Free energy of the Ising antiferromagnet in a field on the trellis lattice

The infinite trellis lattice has sites A and B in each cell (x,y). The bonds are A–A(1,0), A–B, A–B(−1,0), A–B(0,−1), B–B(1,0) and their translates, where a bare letter means cell 0. Each site has a spin + or −, and δᵢⱼ is 1 for equal spins and 0 otherwise, while uᵢ is 1 for + and 0 for −. The Boltzmann weight has a factor (3/4)^δᵢⱼ for each bond and (4/3)^uᵢ for each site. Up to a shift of the energy's zero, that is H = −ΣJσᵢσⱼ − hΣσᵢ with βJ = −0.144 and βh = 0.144. Z sums these weights on a box of N sites with free boundaries. Bound p = lim (ln Z)/N, which is −βf per site.

Bounds are rounded outwards (lower ones down, upper ones up). Gaps and percentages come from the printed numbers, unless stated otherwise.

Give the states +, − independent probabilities (6/11, 5/11) on every site. By Gibbs–Bogoliubov, p is at least any state's entropy plus its mean log weight, here 0.6890 + 1.2603 ln(3/4) + (6/11) ln(4/3), so p ≥ 0.4833.

Order the sites by y, then x, then letter, and write the weight as a product of one factor W per site, which depends on that site and on a few earlier ones, its shield. Summing over the last site turns its W into a number R(shield), and so on backwards, so each site multiplies Z by between min R and max R. Moving a positive factor from some sites in one W to their translates in another leaves p unchanged, and can make R more even. Each site is numbered 0, and its shield 1, 2, … is the first k of its list, but always includes those before the semicolon, with which it interacts.
A: B(−1,0), A(−1,0), B(0,−1); B(1,−1), B(2,−1), B(3,−1), B(4,−1), B(−2,0), B(5,−1), B(−3,0), B(6,−1)
B: A, B(−1,0); B(1,−1), B(2,−1), B(3,−1), B(−2,0), B(4,−1), B(−3,0), B(5,−1), B(−4,0), B(6,−1)

With nothing moved, only the sites that interact with site 0 matter.
A: W = (3/4)^(−u₀ + δ₀₁ + δ₀₂ + δ₀₃), so R(++−) = R(+−+) = R(−++) = 2×3/4 = 3/2, R(−−−) = 4/3 + 27/64 = 337/192, and otherwise R = 25/16.
B: W = (3/4)^(−u₀ + δ₀₁ + δ₀₂), so R(++) = R(+−) = R(−+) = 3/4 + 1 = 7/4, R(−−) = 4/3 + 9/16 = 91/48.
Hence 3/2 × 7/4 ≤ e^(2p) ≤ 337/192 × 91/48, and 0.482 ≤ p ≤ 0.602.

At k = 2, move factors from 1,2 of B to 0,1 of A; 2 of A to 0 of A; 1 of A to 0 of B; 3 of A to 0 of B; 1 of B to 0 of A and 2 of B to 0 of B.
A: W = (3/4)^(−u₀ + δ₀₁ + δ₀₂ + δ₀₃) · (25/24)^δ₀₁ · (32/33)^(u₀ − u₂ − u₃) · (35/34)^(−u₀ + u₁), so R(+++) = 0.604 + 1.095 = 1.699, R(++−) = R(+−+) = 0.781 + 0.796 = 1.577, R(+−−) = 1.010 + 0.579 = 1.589, R(−++) = 0.751 + 0.831 = 1.582, R(−+−) = R(−−+) = 0.9714 + 0.6042 ≈ 1.576, R(−−−) = 1.256 + 0.439 = 1.695.
B: W = (3/4)^(−u₀ + δ₀₁ + δ₀₂) · (24/25)^δ₁₂ · (34/35)^(2u₀ − u₁ − u₂) · (32/33)^u₀, so R(++) = 0.698 + 1.017 = 1.715, R(+−) = R(−+) = 0.942 + 0.772 = 1.714, R(−−) = 1.171 + 0.540 = 1.711.
Hence, rounding outwards, 1.575 × 1.711 ≤ e^(2p) ≤ 1.700 × 1.716, and 0.495 ≤ p ≤ 0.536.

Next, arbitrary moved factors are optimized for each side separately, the lower one by a local search. The upper bound is then the Markov entropy decomposition, which replaces the entropy per site by that of a site given its shield. Gaps are relative to Δ = p − 0.4774, the gain over uniformly random states, which is 0.0291 at the midpoint of the best bounds.
k | shield states | p ≥ | p ≤ | gap/Δ | time
2 | 12 | 0.497 | 0.516 | 65% | 0.1 s
3 | 16 | 0.498 | 0.516 | 62% | 0.1 s
4 | 32 | 0.5055 | 0.5074 | 6.5% | 0.1 s
5 | 64 | 0.50632 | 0.50660 | 0.96% | 0.1 s
7 | 256 | 0.506435 | 0.506486 | 0.18% | 0.3 s
9 | 1,024 | 0.5064605 | 0.5064640 | 0.012% | 2 s
11 | 4,096 | 0.50646209 | 0.50646249 | 0.0014% | 30 s

Adding B(1,−1) for A and B(2,−1) for B at k = 4 divides the gap by 9.5, while adding B(1,−1) for B at k = 3 removes 5.3% of it. The Bethe approximation, 0.5088, lies 8.0% of Δ above the best upper bound. At k = 7, the upper bound is 0.602 with nothing moved, 0.5480 with one-site factors, 0.506724 with pairs, 0.506519 with triples and 0.506486 with four-site factors, as with all factors. Leaving one site that doesn't interact with site 0 out of a k = 7 shield raises the unrounded upper bound by these shares of Δ: for A, B(1,−1) 26%, B(2,−1) 2.6%, B(3,−1) 0.16%, B(4,−1) under 0.001%; for B, B(1,−1) 26%, B(2,−1) 6.7%, B(3,−1) 1.3%, B(−2,0) 0.39%, B(4,−1) 0.15%.

The local distribution that attains the k = 11 upper bound has, uncertified, ⟨δᵢⱼ⟩ = 0.442 and ⟨uᵢ⟩ = 0.540, against 0.504 and 0.545 in the product state. With the weight (4/3)^(uᵢ) changed to w^(uᵢ), w = 2000/1503 gives p ≤ 0.50538470 and w = 167/125 gives p ≤ 0.50754084. As p is convex in ln w, with slope ⟨uᵢ⟩, chords to p ≥ 0.50646209 prove 0.53923 ≤ ⟨uᵢ⟩ ≤ 0.53992, averaged over sites.